Density-matrix bounds for SiS₂⁻ as its Si–S bonds stretch, (7e, 7o)

The model geometry is C2v, with these bond lengths in Å: each Si–S 2.02. Angle: S1–Si–S2 134°. From there Si–S1 and Si–S2 are set to r = 1.7, 2.02, 2.4, 2.9, 3.4, 4 and 5 Å, the pieces moving rigidly. At each point H is the Coulomb Hamiltonian of 7 electrons in the 7 natural orbitals of a ²A₁ CASSCF/cc-pVDZ solution, with 20 inner orbitals (9 a₁, 2 a₂, 2 b₁, 7 b₂) kept full. This finite model is defined by its integrals in double precision, and its lower bounds say nothing about the continuum.

Orbitals at 2.02 Å (C2v labels; main atomic weights; outer means beyond the valence shells):
1 (b₂): σ(Si–S); S 3p 73%, Si 3p 24%
2 (b₁): π(Si–S); S 3p 71%, Si 3p 29%
3 (a₁): σ(Si–S); S 3p 55%, Si 3s 36%
4 (a₁): mixed; Si 3p 39%, S 3p 32%
5 (b₁): π*(Si–S); Si 3p 68%, S 3p 28%
6 (b₂): σ*(Si–S); Si 3p 48%, S 3p 25%, non-valence 17%
7 (a₁): partly outer

E(r) is H's lowest doublet eigenvalue, in millihartree (mEh) from −1084.083 hartree. The correlation energy will mean its depth below Φ, the high-spin determinant of these orbitals with most weight in that state. How do the lower bounds hold up along this path, and what do they prove about its shape?

Energy bounds are rounded outwards (lower ones down, upper ones up). The gaps and percentages that follow come from the printed numbers.

⟨H⟩ is linear in the one- and two-electron density matrices (the moments), so its minimum under conditions that every state obeys is a lower bound, here certified in interval arithmetic. The minimizing moments are called the optimum. With annihilators a, occupations n = a†a and their total N, ⟨B†B⟩ ≥ 0 for any linear combination B of monomials aa (D), a†a† (Q) or a†a (G). For aaa (T1) or a†aa (T2), the three-electron terms cancel in ⟨B†B + BB†⟩ ≥ 0. With S_z = S = 1/2, the sum rules are ⟨X(N↑ − 4)⟩ = ⟨X(N↓ − 3)⟩ = ⟨XS₊⟩ = 0 for X = 1 or a†a.

Full CI gives the trial state Ψ (²A₁), which is numerically exact, so the gaps below are the lower bounds' own slack.
r | natural occupations | weight of Φ | correlation energy | E ≤
1.7 Å | 1.99 1.99 1.98 1.00 0.02 0.01 0.01 | 0.97 | 29.3 | 126.713
2.02 Å | 1.98 1.98 1.97 1.00 0.03 0.02 0.01 | 0.96 | 37.8 | −38.096
2.4 Å | 1.97 1.95 1.94 1.00 0.05 0.04 0.04 | 0.92 | 59.5 | 21.996
2.9 Å | 1.95 1.94 1.81 1.00 0.12 0.11 0.07 | 0.82 | 91.9 | 138.25
3.4 Å | 1.95 1.78 1.61 0.97 0.28 0.23 0.18 | 0.60 | 142 | 213.76
4 Å | 1.96 1.31 1.15 1.00 0.85 0.69 0.04 | 0.23 | 238 | 238.490
5 Å | 1.96 1.09 1.02 1.00 0.98 0.91 0.04 | 0.14 | 318 | 243.474
At 4 Å and 5 Å, Φ is a poor reference. It may lie well above the Hartree–Fock determinant, which would make the relative gaps there look smaller.

Lower bounds, with each gap as a share of the correlation energy:
r | DQ | DQG | DQG+T1 | DQG+T1+T2
1.7 Å | 51.1 (258%) | 123.97 (9.4%) | 126.056 (2.2%) | 126.673 (0.14%)
2.02 Å | −142.8 (277%) | −42.79 (12%) | −39.343 (3.3%) | −38.191 (0.25%)
2.4 Å | −198 (370%) | 11.28 (18%) | 18.15 (6.5%) | 21.519 (0.80%)
2.9 Å | −362 (544%) | 118.89 (21%) | 128.40 (11%) | 136.10 (2.3%)
3.4 Å | −452 (469%) | 184.5 (21%) | 196.58 (12%) | 205.90 (5.5%)
4 Å | −495 (308%) | 221.38 (7.2%) | 234.05 (1.9%) | 237.102 (0.58%)
5 Å | −556 (251%) | 233.64 (3.1%) | 242.764 (0.22%) | 243.419 (0.017%)
mean seconds | 0.09 | 0.2 | 0.3 | 2.4

Next is the DQG optimum, uncertified. An eigenvalue is the least value of a condition's mean square over B with coefficients of norm 1 (– if above −10⁻⁵). At 3.4 Å, 4 Å and 5 Å another doublet is so close that the optimum may resemble a mixture of states.
r | DQG gap | largest difference from Ψ's occupations | T1 eigenvalue | T2 eigenvalue | gap closed by T1
1.7 Å | 2.743 | 0.0036 | −0.0032 | −0.0050 | 76%
2.02 Å | 4.694 | 0.0085 | −0.0070 | −0.0099 | 73%
2.4 Å | 10.716 | 0.028 | −0.015 | −0.024 | 64%
2.9 Å | 19.36 | 0.072 | −0.033 | −0.042 | 49%
3.4 Å | 29.26 | 0.16 | −0.051 | −0.072 | 41%
4 Å | 17.11 | 0.22 | −0.084 | −0.10 | 74%
5 Å | 9.834 | 0.14 | −0.078 | −0.091 | 93%

At 2.02 Å, Ψ has the leading weights |2221000⟩ 0.960, |2112100⟩ 0.0049, |2021200⟩ 0.0042 (digits are occupations of that point's natural orbitals, in order). The DQG optimum violates T1, for example on orbitals 2 [π(Si–S)], 4 [mixed] and 5 [π*(Si–S)]. Take B₁ = a₅↓a₅↑a₄↓ and B₂ = a₅↓a₄↑a₂↓ (braces are anticommutators).
rounded mean of | Ψ | DQG
{B₁†, B₁} = n₄↓n₅↑n₅↓ + (1−n₄↓)(1−n₅↑)(1−n₅↓) = 1 − n₄↓ − n₅↑ − n₅↓ + n₄↓n₅↑ + n₄↓n₅↓ + n₅↑n₅↓ | 0.9699 | 0.9696
{B₂†, B₂} = n₂↓n₄↑n₅↓ + (1−n₂↓)(1−n₄↑)(1−n₅↓) | 0.0037 | 0.0001
{B₁†, B₂} = [n₅↓ + (1−n₅↓)]a†₄↓a†₅↑a₄↑a₂↓ = a†₄↓a†₅↑a₄↑a₂↓ | −0.0392 | −0.0484
In the last column the cross term's size exceeds the Cauchy–Schwarz limit √(0.9696×0.0001) = 0.0098. For B = B₁ + 13B₂, ⟨B†B + BB†⟩ = 0.9696 + 169×0.0001 − 26×0.0484 = −0.2719, against 0.5760 in Ψ. Alone, this 2×2 block gives E ≥ −42.77, closing 0.4% of the gap.

That optimum also violates T2, for example on orbitals 2 [π(Si–S)], 4 [mixed] and 5 [π*(Si–S)]. Take B₁ = a†₄↑a₅↓a₄↓ and B₂ = a†₅↑a₅↓a₂↓.
rounded mean of | Ψ | DQG
{B₁†, B₁} = (1−n₄↑)n₄↓n₅↓ + n₄↑(1−n₄↓)(1−n₅↓) = n₄↑ − n₄↑n₄↓ − n₄↑n₅↓ + n₄↓n₅↓ | 0.9723 | 0.9758
{B₂†, B₂} = n₂↓(1−n₅↑)n₅↓ + (1−n₂↓)n₅↑(1−n₅↓) | 0.0023 | 0.0000
{B₁†, B₂} = −[n₅↓ + (1−n₅↓)]a†₄↓a†₅↑a₄↑a₂↓ = −a†₄↓a†₅↑a₄↑a₂↓ | 0.0392 | 0.0484
In the last column B₂ has a mean square of about zero, which by Cauchy–Schwarz leaves no room for such a cross term. For B = B₁ − 13B₂, ⟨B†B + BB†⟩ = 0.9758 + 169×0.0000 − 26×0.0484 = −0.2826, against 0.3418 in Ψ. Alone, this 2×2 block gives E ≥ −42.77, closing 0.4% of the gap.

At 3.4 Å, where the DQG gap is largest in mEh, Ψ has the leading weights |2221000⟩ 0.600, |2211100⟩ 0.077, |2202001⟩ 0.049. The DQG optimum violates T1, for example on orbitals 2 [π(Si–S)], 6 [π*(Si–S)] and 7 [on Si]. For B = a₇↑a₆↑a₂↑, {B†, B} = n₂↑n₆↑n₇↑ + (1−n₂↑)(1−n₆↑)(1−n₇↑) = 1 − n₂↑ − n₆↑ − n₇↑ + n₂↑n₆↑ + n₂↑n₇↑ + n₆↑n₇↑ has the mean 0.009 in Ψ, but −0.024 in that optimum. Alone, this inequality gains next to nothing.

That optimum also violates T2, for example on orbitals 1 [Si 3s], 2 [π(Si–S)] and 7 [on Si]. For B = a†₂↓a₇↓a₁↑, {B†, B} = n₁↑(1−n₂↓)n₇↓ + (1−n₁↑)n₂↓(1−n₇↓) = n₂↓ − n₁↑n₂↓ + n₁↑n₇↓ − n₂↓n₇↓ has the mean 0.017 in Ψ, but −0.014 in that optimum. Alone, this inequality gains next to nothing.

At 5 Å, Ψ has the leading weights |2111110⟩ 0.160, |2221000⟩ 0.144, |2201200⟩ 0.134. The DQG optimum violates T1, for example on orbitals 2 [σ(Si–S)], 4 [nonbonding] and 6 [σ*(Si–S)]. Take B₁ = a₆↓a₆↑a₂↑ and B₂ = a₄↓a₄↑a₂↑.
rounded mean of | Ψ | DQG
{B₁†, B₁} = n₂↑n₆↑n₆↓ + (1−n₂↑)(1−n₆↑)(1−n₆↓) = 1 − n₂↑ − n₆↑ − n₆↓ + n₂↑n₆↑ + n₂↑n₆↓ + n₆↑n₆↓ | 0.000 | −0.002
{B₂†, B₂} = n₂↑n₄↑n₄↓ + (1−n₂↑)(1−n₄↑)(1−n₄↓) | 0.000 | −0.012
{B₁†, B₂} = [n₂↑ + (1−n₂↑)]a†₆↑a†₆↓a₄↓a₄↑ = a†₆↑a†₆↓a₄↓a₄↑ | 0.000 | 0.035
The last column's −0.012 for B₂ is already impossible, and the cross term makes it worse. For B = B₁ − B₂, ⟨B†B + BB†⟩ = −0.002 − 0.012 − 2×0.035 = −0.084, against 0.000 in Ψ. Alone, this 2×2 block gains next to nothing.

One point's lower bound and another's upper bound enclose E(5 Å) − E(2.02 Å), which the trial energies put at 281.57.
conditions | at least | at most | width over that
DQG | 233.64 − (−38.096) = 271.736 | 243.474 − (−42.79) = 286.264 | 5.2%
DQG+T1 | 242.764 − (−38.096) = 280.86 | 243.474 − (−39.343) = 282.817 | 0.70%
DQG+T1+T2 | 243.419 − (−38.096) = 281.515 | 243.474 − (−38.191) = 281.665 | 0.053%
DQG proves that 2.02 Å is the lowest of these points in this orbital space, whereas DQ cannot rule out 2.4 Å, 2.9 Å, 3.4 Å, 4 Å or 5 Å.